Partition function of an Ising spin glass on the truncated tetrahedron

Spins σ = ±1 on sites a to l have H = −ΣJσσ′ over 18 bonds.
J = 1: aj, cd, fg, ik, jk
J = −1: ab, ac, bc, bg, de, dl, ef, el, fh, gh, hi, ij, kl
Bound ln Z at kT = 2.

Bounds are rounded outwards (lower ones down, upper ones up), and the gaps between them come from the printed numbers.

As a trial state, keep only the tree ac, aj, bg, cd, de, ef, fg, gh, hi, ik, kl. Correlations multiply along it, with t = tanh(1/2) = 0.4621, so the other bonds' J⟨σσ⟩ are: ab via cdefg, −t⁶; bc via gfed, t⁵; dl via efghik, t⁷; el via fghik, −t⁶; fh via g, t²; ij via hgfedca, t⁸; jk via acdefghi, −t⁹. Gibbs–Bogoliubov adds (t² + t⁵ − 2t⁶ + t⁷ + t⁸ − t⁹)/T to 12 ln 2 + 11 ln cosh(1/2), so ln Z ≥ 9.749. Retuning the tree's correlations gives 9.808, with fg moving most, to 0.69.

If a random tree contains each bond with probability ρ, then H is the mean of tree models with couplings J/ρ, and convexity bounds ln Z from above. With the two trees
ab, ac, bg, cd, de, el, fh, hi, ij, ik, kl
ab, aj, bc, dl, ef, el, fg, gh, hi, ij, jk
equally likely, ln Z ≤ 12 ln 2 + 4 ln cosh(1/2) + 7 ln cosh(1) ≤ 11.835. Over all 6,000 spanning trees, ρ is the effective resistance: 17/30 on ab, ac, bc, de, dl, el, fg, fh, gh, ij, ik, jk; 7/10 on aj, bg, cd, ef, hi, kl. That gives 11.671.

Any n sites can hold Σρ ≤ n − 1, and within that limit the best ρ evens out |J|/ρ. The densest part is the whole graph, with Σ|J| = 18 for eleven tree bonds. So ln Z ≤ 12 ln 2 + 11 ln cosh(9/11) ≤ 11.650, whatever the signs.

Splitting Z by the relative signs of some spins merges them into one, which feels the sum of their fields. Each line bounds one branch's ln Z with its own best ρ, after any constant ΣJσσ′/T among the merged spins.
a = b: field −2c − g + j; −1/2 + 11 ln 2 + ln cosh(1) + 9 ln cosh(5/6) ≤ 10.378
a = −b: field g + j; 1/2 + 11 ln 2 + 9 ln cosh(7/9) + ln cosh(1/2) ≤ 10.730
a = b = f: field −2c − e − h + j; −1/2 + 10 ln 2 + ln cosh(1) + 7 ln cosh(6/7) + ln cosh(1/2) ≤ 9.2925
a = b = −f: field −2c + e − 2g + h + j; −1/2 + 10 ln 2 + 3 ln cosh(1) + 6 ln cosh(11/12) ≤ 9.9639
a = −b = f: field −e + 2g − h + j; 1/2 + 10 ln 2 + 2 ln cosh(1) + 6 ln cosh(5/6) + ln cosh(1/2) ≤ 10.2984
a = −b = −f: field e + h + j; 1/2 + 10 ln 2 + 7 ln cosh(11/14) + 2 ln cosh(1/2) ≤ 9.6410
a = b = f = i: field −2c − e − 2h + k; −1/2 + 9 ln 2 + 2 ln cosh(1) + 4 ln cosh(7/8) + 2 ln cosh(1/2) ≤ 8.215
a = b = f = −i: field −2c − e + 2j − k; −1/2 + 9 ln 2 + 6 ln cosh(1) + ln cosh(1/2) ≤ 8.462
a = b = −f = i: field −2c + e − 2g + k; −1/2 + 9 ln 2 + 2 ln cosh(1) + 4 ln cosh(7/8) + 2 ln cosh(1/2) ≤ 8.215
a = b = −f = −i: field −2c + e − 2g + 2h + 2j − k; −1/2 + 9 ln 2 + 2 ln cosh(5/4) + 6 ln cosh(1) ≤ 9.613
a = −b = f = i: field −e + 2g − 2h + k; 1/2 + 9 ln 2 + 2 ln cosh(5/4) + 4 ln cosh(3/4) + 2 ln cosh(1/2) ≤ 9.284
a = −b = f = −i: field −e + 2g + 2j − k; 1/2 + 9 ln 2 + 3 ln cosh(1) + 3 ln cosh(5/6) + 2 ln cosh(1/2) ≤ 9.220
a = −b = −f = i: field e + k; 1/2 + 9 ln 2 + 4 ln cosh(3/4) + 3 ln cosh(1/2) ≤ 8.132
a = −b = −f = −i: field e + 2h + 2j − k; 1/2 + 9 ln 2 + 3 ln cosh(1) + 3 ln cosh(5/6) + 2 ln cosh(1/2) ≤ 9.220
The table sums Z over these branches and those of further splits, giving each its own retuned tree for the lower bound. The spins are picked greedily for the upper bound, in an untimed search. Gaps are relative to ln Z − 12 ln 2, which by enumeration is 1.938.
spins merged | ln Z ≥ | ln Z ≤ | gap | time
ab | 9.908 | 11.263 | 70% | 0.1 s
abf | 9.967 | 11.254 | 66% | 0.2 s
abfi | 10.098 | 11.026 | 48% | 0.3 s
abfij | 10.136 | 10.690 | 29% | 0.5 s
abfijl | 10.218 | 10.590 | 19% | 0.6 s
abfijld | 10.252 | 10.276 | 1.2% | 0.4 s
abfijldg | 10.256 | 10.257 | 0.052% | 0.2 s

Of four rings of 3 bonds, abc, del and ijk are frustrated. Enumeration gives the levels −12 (×6), −10 (×40), −8 (×132), −6 (×300), … and ln Z = 10.256. Bethe's choice ρ = 1 gives 10.480, which the bounds already show to be too high. At other temperatures, without branching, ln Z is bounded as follows.
T | tree ≥ | exact | reweighted ≤
8 | 8.40 | 8.45 | 8.55
4 | 8.67 | 8.84 | 9.22
1 | 14.07 | 14.69 | 19.11
1/2 | 25.47 | 25.91 | 36.71